Is there a gap in a qutrit chain with the moves 11 ↔ 20 and 12 ↔ 21?

Each site of an infinite chain has the states |0⟩, |1⟩, |2⟩, and H = Σhᵢ, where hᵢ acts on 2 consecutive sites as P₁ + P₂ + P₃, with orthogonal projectors on
P₁: 3|11⟩ − 2|20⟩
P₂: |12⟩ − |21⟩
P₃: the span of |02⟩, |22⟩
Bound Δ, the infimum of the positive spectrum over all finite defects and domain walls between zero-energy states.

All bounds are rounded outwards (lower ones down, upper ones up). The percentage width comes from the printed bounds, as does the percentage after “at least”, which is rounded down.

The moves conserve the count N(1) + 2N(2). Up to period 3, the repeating patterns on which no term acts are 0, 01 and 001.

Upper bounds. H maps a finite defect in such patterns only to other shapes and positions of it, and any positive level among these is at least Δ. A search of hundreds of defects for low levels gave these examples:
- …000 1102 000…, …000 2002 000…, …000 11011 000… and …000 20011 000… form a closed class, which stays in place. On it 13H = [[26,−6,−6,0], [−6,34,0,−6], [−6,0,18,−6], [0,−6,−6,26]]. Here the lowest level is (26 − 4√13)/13 ≤ 0.8906.
- …000 2 000… and …000 11 000… form a closed class, which stays in place. On it 13H = [[17,−6], [−6,9]]. Here the lowest level is (13 − 2√13)/13 ≤ 0.4453.
- …000 12 000…, …000 21 000…, …000 111 000… and …000 201 000… form a closed class, which stays in place. On it 26H = [[21,−13,−12,0], [−13,39,0,0], [−12,0,36,−12], [0,0,−12,34]]. Here the lowest level is (26 − √298)/26 ≤ 0.336051.

On 3 sites, h₁+h₂ splits the strings on which it acts into connected classes:
002 (and 1 more with this spectrum): 1
011 020: [[9,−6], [−6,17]]/13, characteristic polynomial 13x² − 26x + 9, eigenvalues (13 − 2√13)/13, (13 + 2√13)/13
012 021: [[1,−1], [−1,3]]/2, characteristic polynomial 2x² − 4x + 1, eigenvalues (2 − √2)/2, (2 + √2)/2
022 (and 1 more with this spectrum): 2
110 200: [[9,−6], [−6,4]]/13, eigenvalues 0, 1
111 120 201 210: [[36,−12,−12,0], [−12,21,0,−13], [−12,0,8,0], [0,−13,0,13]]/26, characteristic polynomial x(x − 1)(169x² − 338x + 62), eigenvalues 0, (13 − √107)/13, 1, (13 + √107)/13
112 121 202 211 220: [[31,−13,−12,0,0], [−13,26,0,−13,0], [−12,0,34,0,0], [0,−13,0,31,−12], [0,0,0,−12,34]]/26, characteristic polynomial (x − 2)(26x² − 39x + 9)(26x² − 65x + 35), eigenvalues (39 − 3√65)/52, (65 − 3√65)/52, (39 + 3√65)/52, (65 + 3√65)/52, …
122 212 221: [[3,−1,0], [−1,2,−1], [0,−1,3]]/2, eigenvalues 1/2, 3/2, 2

A short certificate, checked exactly, is M = 0.03{h₁,h₂} + 0.21{h₂,h₃} + 0.76{h₃,h₄} + 0.2{h₁,h₃} + 0.8{h₂,h₄} + {h₁,h₄} + ΣᵢΣ_P aᵢ(P) Pᵢ ≥ 0, where h = ΣP:
projector | a₁, a₂, a₃, a₄ | 1 − Σa
P₁ | 0.02, 0.1, 0.27, 0.33 | 0.28
P₂ | 0.03, 0.04, 0.13, 0.52 | 0.28
P₃ | 0.03, 0.12, 0.56, 0.01 | 0.28
The anticommutators have total weight 1 at each distance up to 3, as in H², and farther terms commute and have products ≥ 0. So the translates of M add up to at most H² − 0.28H, and Δ ≥ 0.28.

Lower bounds. Let εₘ be the least nonzero level of m consecutive terms with open ends. Terms more than 1 apart commute, so their products are ≥ 0, and ‖h‖ ≤ 1. Squaring the block and adding its translates, as Knabe did, then gives Δ ≥ (mεₘ − 1)/(m − 1), which no length below makes positive. More flexibly, a semidefinite program makes Σᵢⱼhᵢhⱼ/(m − |i − j|) − γΣhᵢ/m + Y⊗1 − 1⊗Y ≥ 0 on the block, where Y acts on the excited states of m − 1 terms, within each class of strings that they connect. Over all translates Y cancels and only distant products are missing, so H² ≥ γH and Δ ≥ γ.
m | largest matrix | εₘ ≥ | in the class of | unknowns in Y | γ | seconds
2 | 5 | 0.2043 | 111 | 4 | fails (≈ −0.52) | 0.02
3 | 12 | 0.0719 | 1111 | 38 | 0.173 | 0.07
4 | 30 | 0.0719 | 11110 | 242 | 0.336050 | 0.2
5 | 76 | 0.0719 | 111100 | – | not run | 0.04
6 | 196 | 0.0719 | 1111000 | – | not run | 0.1

What mattered at m = 4. Each version of that inequality is limited by a worst block state (uncertified), whose products at distance 0, 1, … add up to about the best γ, in units of its energy. With Y = 0 it has 27, 52, 21, ≈0% of its energy on successive terms, whereas Y forces equal shares.
version | % of its energy in the leading parts of h | products by distance | γ
Y = 0 | P₁: 78, P₃: 13, P₂: 9 | 1.000, −1.261, 0.047, ≈0 | none
no products beyond distance 1 | P₁: 39, P₃: 39, P₂: 22 | 1.0000, −0.9271 | 0.0728
full | P₃: 48, P₂: 31, P₁: 21 | 1.000, −0.664, ≈0, ≈0 | 0.336050

So 0.336050 ≤ Δ ≤ 0.336051, a width of under 0.001% of the upper bound. The level ε₆ ≤ 0.0720, with 26, 53, 21, ≈0, ≈0, ≈0% of its energy on successive terms (averaged over its degenerate states), lies at least 78% below Δ: the ends put it inside the bulk gap.